Thermal correlation of the spin-½ XYZ model on the quartz net with two types of bond at T = 16

The infinite quartz net has sites A, B and C in each cell (x,y,z). With a bare letter meaning cell 0, the bonds of type 1 are the translates of A–B(−1,0,0), A–C(−1,0,−1) and B–C; those of type 2 are the translates of A–B, A–C(0,−1,−1) and B–C(0,−1,0). Each site has Pauli matrices X, Y, Z, and H is the sum of XᵢXⱼ + 2 YᵢYⱼ + 4 ZᵢZⱼ over bonds of type 1 and −(1/2) XᵢXⱼ − YᵢYⱼ − 2 ZᵢZⱼ over bonds of type 2. Bound ⟨Z₁Z₂⟩, where spin 1 is on A and spin 2 is on B(−1,0,0), in any equilibrium state at temperature T = 16 that has all of H's symmetries.

Bounds are rounded outwards (lower ones down, upper ones up), and the gaps between them come from the printed numbers.

In equilibrium no local operator a can lower the free energy, which gives the energy–entropy balance ⟨a†[H,a]⟩/T ≥ ⟨a†a⟩ ln(⟨a†a⟩/⟨aa†⟩). The right side is convex, and so at least its tangent (1 + t)⟨a†a⟩ − c⟨aa†⟩ whenever c ≥ eᵗ.

Number the nearby sites 3 = C(−1,0,−1), 4 = B, 5 = C(0,−1,−1), 6 = C(−1,0,0), 7 = A(−1,0,0), 8 = C(−1,−1,0). Then [H, X₁] = −4iZ₁Y₂ + 8iY₁Z₂ − 4iZ₁Y₃ + 8iY₁Z₃ + 2iZ₁Y₄ − 4iY₁Z₄ + 2iZ₁Y₅ − 4iY₁Z₅ and [H, Z₁] = −2iY₁X₂ + 4iX₁Y₂ − 2iY₁X₃ + 4iX₁Y₃ + iY₁X₄ − 2iX₁Y₄ + iY₁X₅ − 2iX₁Y₅, and so on. Symmetry, with complex conjugation, reduces the averages needed below to m₁ = ⟨Z₁Z₂⟩, m₂ = ⟨Y₁Y₂⟩, m₃ = ⟨Y₁Y₄⟩, m₄ = ⟨Z₁Z₄⟩, m₅ = ⟨X₁X₂⟩ and m₆ = ⟨X₁X₄⟩. Each inequality is scaled to whole numbers.

For an upper bound:
a = X₂ has ⟨a†a⟩ = 1, ⟨aa†⟩ = 1 and ⟨a†[H,a]⟩ = −16m₁ − 8m₂ + 4m₃ + 8m₄, and with t = 0, c = 1 gives −4m₁ − 2m₂ + m₃ + 2m₄ ≥ 0.
a = −iY₂ has ⟨a†a⟩ = 1, ⟨aa†⟩ = 1 and ⟨a†[H,a]⟩ = −16m₁ + 8m₄ − 4m₅ + 2m₆, and with t = 0, c = 1 gives −8m₁ + 4m₄ − 2m₅ + m₆ ≥ 0.
The positive operator (1 + X₁X₃)(1 + Y₁Y₃) gives 1 − m₁ + m₂ + m₅ ≥ 0.
The positive operator (1 − X₁X₄)(1 − Y₁Y₄) gives 1 − m₃ − m₄ − m₆ ≥ 0.
Added with weights 1, 1, 2, 1, these make 3 − 14m₁ + 5m₄ ≥ 0. As no m exceeds 1 in size, m₁ ≤ 4/7.

Imposing this for every a on k connected sites, at 12 equally spaced t up to ±1.1, with stationarity and positive density matrices on k + 1 sites, is a semidefinite program. Gaps are relative to the size of a 14-site cluster's uncertified −0.25.
k | shapes of k sites | unknown averages | m₁ ≥ | m₁ ≤ | gap | time
1 | 1 | 6 | −1.000 | 0.576 | 630% | 0.07 s
2 | 2 | 18 | −0.586 | −0.048 | 215% | 0.2 s
3 | 4 | 306 | −0.455 | −0.128 | 131% | 11 s

At k = 3, the range is [−1.000, 1.000] without the balance inequalities, [−0.962, −0.110] with only the negative t, [−0.456, −0.115] with only the positive t, and [−0.506, −0.124] with four t up to ±0.9. Leaving out stationarity gives [−0.456, −0.127]. At other temperatures, with the t spaced to suit, it is [−0.072, −0.055] at T = 64, [−0.168, −0.094] at T = 32, [−0.801, −0.099] at T = 8 and [−0.958, −0.022] at T = 4.